Glauber dynamics of the Ising model with mixed couplings in a field on the square lattice with diagonals

Every site of the square lattice with diagonals (each site has 4 axial bonds and 4 diagonal bonds) has a spin + or −. A configuration's weight has a factor 9/10 per axial bond with equal spins, 5/4 per diagonal bond with equal spins and 5 per +. At rate 1 each site is redrawn given the rest. Bound the generator's least nonzero decay rate Δ, for all large periodic systems whose sides are multiples of 6 cells.

All bounds and ranges are rounded outwards (lower limits down, upper ones up). The percentage width comes from the printed bounds.

Dobrushin's bound. A one-site difference between two coupled copies heals at rate 1. It spreads to a neighbour no faster than its influence, the total variation by which it changes that neighbour's law. So Δ ≥ 1 − Σ influence. Throughout, outside neighbours are treated as independent, even if shared or adjacent, which only adds cases. A site's law, as one neighbour (the partner) changes, with one row for each value of its odds:
other neighbours | odds +:− without the partner | P(+) if the partner is +, − | influence (decimals rounded up)
axial bond (largest only):
axial +++, diagonal ++−− | 729:200 | 6561/8561, 81/101 | 0.0356
axial +++, diagonal +−−− | 1458:625 | 6561/9686, 324/449 | 0.0443
axial +++, diagonal −−−− | 23328:15625 | 104976/183101, 5184/8309 | 0.0506
axial ++−, diagonal +−−− | 72:25 | 324/449, 16/21 | 380/9429
axial ++−, diagonal −−−− | 1152:625 | 5184/8309, 256/381 | 0.0481
axial +−−, diagonal +−−− | 32:9 | 16/21, 320/401 | 304/8421
axial +−−, diagonal −−−− | 512:225 | 256/381, 1024/1429 | 0.0447
axial −−−, diagonal −−−− | 2048:729 | 1024/1429, 20480/27041 | 0.0408
diagonal bond (largest only):
axial ++++, diagonal +−− | 6561:2500 | 6561/8561, 6561/9686 | 0.0891
axial ++++, diagonal −−− | 26244:15625 | 6561/9686, 104976/183101 | 0.1041
axial +++−, diagonal +−− | 81:25 | 81/101, 324/449 | 0.0804
axial +++−, diagonal −−− | 1296:625 | 324/449, 5184/8309 | 0.0978
axial ++−−, diagonal +−− | 4:1 | 5/6, 16/21 | 1/14
axial ++−−, diagonal −−− | 64:25 | 16/21, 256/381 | 80/889
axial +−−−, diagonal −−− | 256:81 | 320/401, 1024/1429 | 0.0815
axial −−−−, diagonal −−− | 25600:6561 | 32000/38561, 20480/27041 | 0.0725
With the largest influences rounded up, 1 − (4·0.0506 + 4·0.1041) gives Δ ≥ 0.3812.

Pairs. Minus the generator is a sum H of projectors hₓ = 1 − (conditional average over site x), which commute unless adjacent, so H² ≥ H + Σ{h,h′} over bonds. Also {h,h′} ≥ −c(h + h′), with c the two sites' maximal correlation given the rest. The largest distinct values:
bond | their odds without each other | joint weights | c²
axial | 23328:15625, 23328:15625 | [[544195584,405000000], [405000000,244140625]] | 0.00256
diagonal | 26244:15625, 26244:15625 | [[688747536,328050000], [328050000,244140625]] | 0.01083
So the largest c on each bond equals the largest influence, and this gains nothing on Dobrushin.

Clusters. A semidefinite program shares the products in H² among the bonds and the connected sets of k sites, so that each set's Σb{h,h′} + Σah is ≥ 0 for every boundary. Then Δ ≥ 1 − Σa, summed over the sets that contain a site.
k | shapes | boundary cases | Δ ≥ (each a constant) | Δ ≥ (each a depends on the neighbours) | unknowns in the latter | seconds
2 | 2 | 420 | 0.3814 | 0.656 | 80 | 0.2
3 | 4 | 15160 | 0.411 | 0.667 | 512 | 49
Without the positive products of non-neighbours, k = 3 gives 0.662.

Upper bound. Δ ≤ ⟨H²⟩/⟨H⟩ for any test function. Take Σεₓuₓ, with u = 1, −1 on +, − and ε changing sign across axial bonds only. With dₓ = hₓuₓ, the ratio is 1 + 2Σ_bonds Re(ε*ε′)⟨dd′⟩/Σ_sites |ε|²⟨d²⟩. Each average lies between its extremes over all boundary conditions of a surrounding patch:
patch | ⟨d²⟩ | ⟨dd′⟩ axial | ⟨dd′⟩ diagonal | Δ ≤
14 sites (0.07 s) | 0.381 to 0.495 | 0.0083 to 0.0123 | −0.0345 to −0.0193 | 0.777
20 sites (0.8 s) | 0.418 to 0.49 | 0.0086 to 0.0107 | −0.029 to −0.0204 | 0.764
Per cell, the last is 1 + (−4·0.0086 − 4·0.0204)/(0.49). So 0.667 ≤ Δ ≤ 0.764, a width of 13% of the upper bound.